An expectation value from energy bounds for a quartic potential on the line

(a) A particle on the line has H = −d²/dx² + V with V = 2x⁴ − 4x² + |x| (ħ²/2m = 1). E₀ is its lowest energy among odd states. Enclose ⟨x²⟩₀, the average in the eigenstate of energy E₀.
(b) As in (a), with V = 4x⁴ − 4x² + |x|.
(c) As in (a), with V = 9x⁴ − 4x² + |x|.

Bounds are rounded outwards (lower ones down, upper ones up). Gaps and percentages come from the rounded numbers as printed.

(a) Writing ψ = xf(|x|) makes f a radial function in 3 dimensions, with ∇²f = f″ + 2f′/x and weight x². Below, x stands for |x|.

If H + λO ≥ e, then E₀ + λ⟨O⟩₀ ≥ e. With an upper bound on E₀, each sign of λ bounds ⟨O⟩₀ from one side. Here O = x². The state f = e^(−a²x²/2) has ⟨xⁿ⁺²⟩/⟨xⁿ⟩ = (n + 3)/(2a²) and ⟨x⟩ = 2/(√π·a), and kinetic energy 3a²/2. So ⟨H⟩ = 3a²/2 + 15/(2a⁴) − 6/a² + 2/(√π·a), which has a minimum near a = 1.27, and a = 4/3 gives E₀ ≤ 8/3 + 1215/512 − 27/8 + 3/(2√π) < 2.52. That decimal is used below.

For real W(x), integrating ‖f′ + Wf‖² by parts gives H = A†A + U, with A = d/dx + W and U = V + div W − W², where div W = W′ + 2W/x (it is enough to treat f that vanish near x = 0). As A†A ≥ 0, H ≥ inf U, and a number lies under U if the difference can be written with no negative term.

With λ = 4, V becomes 2x⁴ + x. For W = 3x²/10 + 9x/5,
  div W = 6x/5 + 27/5 and W² = 9x⁴/100 + 27x³/25 + 81x²/25
  U = 191x⁴/100 − 27x³/25 − 81x²/25 + 11x/5 + 27/5
  U − 103/20 = (x − 1)²(191x²/100 + 27x/10 + 1/4) + x³/25 ≥ 0
so H + 4O ≥ 103/20 = 5.15. Hence ⟨O⟩₀ ≥ (103/20 − 2.52)/4 = 263/400 > 0.657.

With λ = −2, V becomes 2x⁴ − 6x² + x. For W = 7x²/5 − 11x/15 + 3/(50x),
  div W = 28x/5 − 11/5 + 3/(50x²) and W² = 49x⁴/25 − 154x³/75 + 121x²/225 + 21x/125 − 11/125 + 9/(2500x²)
  U = x⁴/25 + 154x³/75 − 1471x²/225 + 804x/125 − 264/125 + 141/(2500x²)
  x²(U + 4/25) = x⁶/25 + 154x⁵/75 − 1471x⁴/225 + 804x³/125 − 244x²/125 + 141/2500 = (x − 1/3)²[x(x − 5/4)²(x/25 + 109/50) + (167/720)(x − 7/5)² + 761x/108000 + 19/2160] + 56x/30375 + 2983/607500 ≥ 0
so H − 2O ≥ −4/25 = −0.16. Hence ⟨O⟩₀ ≤ (−4/25 − 2.52)/(−2) = 67/50 = 1.34.

So 0.657 ≤ ⟨x²⟩₀ ≤ 1.340, a gap of 99% of the observable's standard deviation (0.691). Numerically (uncertified) ⟨x²⟩₀ ≈ 1.0017. On the same scale the lower bound misses it by 50%, and the upper by 49%.

(b) The state f = e^(−a²x²/2) has ⟨xⁿ⁺²⟩/⟨xⁿ⟩ = (n + 3)/(2a²) and ⟨x⟩ = 2/(√π·a), and kinetic energy 3a²/2. So ⟨H⟩ = 3a²/2 + 15/a⁴ − 6/a² + 2/(√π·a), which has a minimum near a = 1.52, and a = 3/2 gives E₀ ≤ 27/8 + 80/27 − 8/3 + 4/(3√π) < 4.43. That decimal is used below.

With λ = 3, V becomes 4x⁴ − x² + x. For W = 19x²/10 + 4/5,
  div W = 38x/5 + 8/(5x) and W² = 361x⁴/100 + 76x²/25 + 16/25
  U = 39x⁴/100 − 101x²/25 + 43x/5 − 16/25 + 8/(5x)
  x(U − 23/4) = 39x⁵/100 − 101x³/25 + 43x²/5 − 639x/100 + 8/5 = (x − 2/3)²[(x − 3/2)²(39x/100 + 8/5) + 7x²/80 + 69x/200] + x⁴/400 + 13x³/240 ≥ 0
so H + 3O ≥ 23/4 = 5.75. Hence ⟨O⟩₀ ≥ (23/4 − 4.43)/3 = 11/25 = 0.44.

With λ = −3, V becomes 4x⁴ − 7x² + x. For W = 2x² − 7x/10 + 31/100,
  div W = 8x − 21/10 + 31/(50x) and W² = 4x⁴ − 14x³/5 + 173x²/100 − 217x/500 + 961/10000
  U = 14x³/5 − 873x²/100 + 4717x/500 − 21961/10000 + 31/(50x)
  x(U − 19/10) = 14x⁴/5 − 873x³/100 + 4717x²/500 − 40961x/10000 + 31/50 = (x − 2/5)²[(14/5)(x − 649/560)² + 811/616000] + (45/1408)(x − 94/125)² ≥ 0
so H − 3O ≥ 19/10 = 1.9. Hence ⟨O⟩₀ ≤ (19/10 − 4.43)/(−3) = 253/300 < 0.844.

So 0.440 ≤ ⟨x²⟩₀ ≤ 0.844, a gap of 82% of the observable's standard deviation (0.494). Numerically (uncertified) ⟨x²⟩₀ ≈ 0.6885. On the same scale the lower bound misses it by 50%, and the upper by 31%.

(c) The state f = e^(−a²x²/2) has ⟨xⁿ⁺²⟩/⟨xⁿ⟩ = (n + 3)/(2a²) and ⟨x⟩ = 2/(√π·a), and kinetic energy 3a²/2. So ⟨H⟩ = 3a²/2 + 135/(4a⁴) − 6/a² + 2/(√π·a), which has a minimum near a = 1.80, and a = 7/4 gives E₀ ≤ 147/32 + 8640/2401 − 96/49 + 8/(7√π) < 6.88. That decimal is used below.

With λ = 7, V becomes 9x⁴ + 3x² + x. For W = 7x²/4 + 11x/5 + 1/5,
  div W = 7x + 33/5 + 2/(5x) and W² = 49x⁴/16 + 77x³/10 + 277x²/50 + 22x/25 + 1/25
  U = 95x⁴/16 − 77x³/10 − 127x²/50 + 178x/25 + 164/25 + 2/(5x)
  x(U − 48/5) = 95x⁵/16 − 77x⁴/10 − 127x³/50 + 178x²/25 − 76x/25 + 2/5 = (x − 5/6)²[(95/16)x(x − 1/3)² + (1477/240)(x − 3/10)² + 421x/14400 + 177/8000] + 1427x²/108000 + 1001x/172800 ≥ 0
so H + 7O ≥ 48/5 = 9.6. Hence ⟨O⟩₀ ≥ (48/5 − 6.88)/7 = 68/175 > 0.388.

With λ = −7, V becomes 9x⁴ − 11x² + x. For W = 12x²/5 + 1/(20x),
  div W = 48x/5 + 1/(20x²) and W² = 144x⁴/25 + 6x/25 + 1/(400x²)
  U = 81x⁴/25 − 11x² + 259x/25 + 19/(400x²)
  x²(U − 129/50) = 81x⁶/25 − 11x⁴ + 259x³/25 − 129x²/50 + 19/400 = (x − 1/4)²[(x − 11/12)²(81x²/25 + 189x/25 + 17649/25400) + (637/12700)(x − 9/56)²] + (1/64)(x − 61/80)² + 151/81920 ≥ 0
so H − 7O ≥ 129/50 = 2.58. Hence ⟨O⟩₀ ≤ (129/50 − 6.88)/(−7) = 43/70 < 0.615.

So 0.388 ≤ ⟨x²⟩₀ ≤ 0.615, a gap of 64% of the observable's standard deviation (0.352). Numerically (uncertified) ⟨x²⟩₀ ≈ 0.4806. On the same scale the lower bound misses it by 26%, and the upper by 38%.